Power iteration with two-sided bounds for hard-core bosons on a triangle with a tail

The bonds ⟨ij⟩ are 1–2, 1–3, 2–3, 3–4. N bosons, at most one to a site, have H = Σ [V nᵢnⱼ − t(bᵢ†bⱼ + bⱼ†bᵢ)]. Enclose the lowest eigenvalue E₀ for
  (a) N = 2; t = 1; V = 2 on 3–4 and 4 elsewhere
  (b) N = 2; t = 1; V = 8
  (c) N = 2; t = 1; V = 4

Bounds are rounded outwards (lower ones down, upper ones up). Percentages come from the rounded numbers as printed.

(a) No off-diagonal element is positive, so by Perron–Frobenius some ground state is nonnegative and has every symmetry. Up to the site permutation (1 2), the amplitudes (with their weights) are ψ₁ on 1100 (1), ψ₂ on 1010 (2), ψ₃ on 1001 (2), ψ₄ on 0011 (1). The weight w counts the configurations that share an amplitude. H is symmetric for the squared norm Σ wψ², and ⟨H⟩ = Σ wψ(Hψ)/Σ wψ². On the amplitudes, H acts as
  (Hψ)₁ = 4ψ₁ − 2ψ₂
  (Hψ)₂ = −ψ₁ + 3ψ₂ − ψ₃
  (Hψ)₃ = −ψ₂ − ψ₃ − ψ₄
  (Hψ)₄ = −2ψ₃ + 2ψ₄

For any positive ψ, E₀ lies between the least and the greatest ratio Hψ/ψ (Collatz–Wielandt), taken entry by entry. A well-chosen constant minus H amplifies the ground state. Apply 5 − H repeatedly, removing common factors. Each row gives valid bounds, rounded outwards, with the first entry that sets each, and the best are kept:
ψ | Hψ | least ratio | greatest ratio
(1, 1, 1, 1) | (2, 1, −3, 0) | −3.0000 (ψ₃) | 2.0000 (ψ₁)
(3, 4, 8, 5) | (4, 1, −17, −6) | −2.1250 (ψ₃) | 1.3334 (ψ₁)
(11, 19, 57, 31) | (6, −11, −107, −52) | −1.8772 (ψ₃) | 0.5455 (ψ₁)
(49, 106, 392, 207) | (−16, −123, −705, −370) | −1.7985 (ψ₃) | −0.3265 (ψ₁)
The last ψ has ⟨H⟩ = −656170/375050 ≤ −1.7495.

Hence −1.7985 ≤ E₀ ≤ −1.7495, a gap of 2.8% of the trial energy's depth below the best unsymmetrized configuration (at 0). Numerically (uncertified) E₀ ≈ −1.7588, so the lower bound has 81% of the slack.

(b) Now
  (Hψ)₁ = 8ψ₁ − 2ψ₂
  (Hψ)₂ = −ψ₁ + 7ψ₂ − ψ₃
  (Hψ)₃ = −ψ₂ − ψ₃ − ψ₄
  (Hψ)₄ = −2ψ₃ + 8ψ₄

Apply 8 − H repeatedly:
ψ | Hψ | least ratio | greatest ratio
(1, 1, 1, 1) | (6, 5, −3, 6) | −3.0000 (ψ₃) | 6.0000 (ψ₁)
(2, 3, 11, 2) | (10, 8, −16, −6) | −3.0000 (ψ₄) | 5.0000 (ψ₁)
(3, 8, 52, 11) | (8, 1, −71, −16) | −1.4546 (ψ₄) | 2.6667 (ψ₁)
(16, 63, 487, 104) | (2, −62, −654, −142) | −1.3654 (ψ₄) | 0.1250 (ψ₁)
The last ψ has ⟨H⟩ = −659544/493348 ≤ −1.3368.

Hence −1.3654 ≤ E₀ ≤ −1.3368, a gap of 2.1% of the trial energy's depth below the best unsymmetrized configuration (at 0). Numerically E₀ ≈ −1.3373, so the lower bound has 98% of the slack.

(c) Now
  (Hψ)₁ = 4ψ₁ − 2ψ₂
  (Hψ)₂ = −ψ₁ + 3ψ₂ − ψ₃
  (Hψ)₃ = −ψ₂ − ψ₃ − ψ₄
  (Hψ)₄ = −2ψ₃ + 4ψ₄

Apply 4 − H repeatedly:
ψ | Hψ | least ratio | greatest ratio
(1, 1, 1, 1) | (2, 1, −3, 2) | −3.0000 (ψ₃) | 2.0000 (ψ₁)
(2, 3, 7, 2) | (2, 0, −12, −6) | −3.0000 (ψ₄) | 1.0000 (ψ₁)
(3, 6, 20, 7) | (0, −5, −33, −12) | −1.7143 (ψ₄) | 0.0000 (ψ₁)
(12, 29, 113, 40) | (−10, −38, −182, −66) | −1.6500 (ψ₄) | −0.8333 (ψ₁)
(29, 77, 317, 113) | (−38, −115, −507, −182) | −1.6107 (ψ₄) | −1.3103 (ψ₁)
The last ψ has ⟨H⟩ = −360816/226446 ≤ −1.5933.

Hence −1.6107 ≤ E₀ ≤ −1.5933, a gap of 1.1% of the trial energy's depth below the best unsymmetrized configuration (at 0). Numerically E₀ ≈ −1.5936, so the lower bound has 98% of the slack.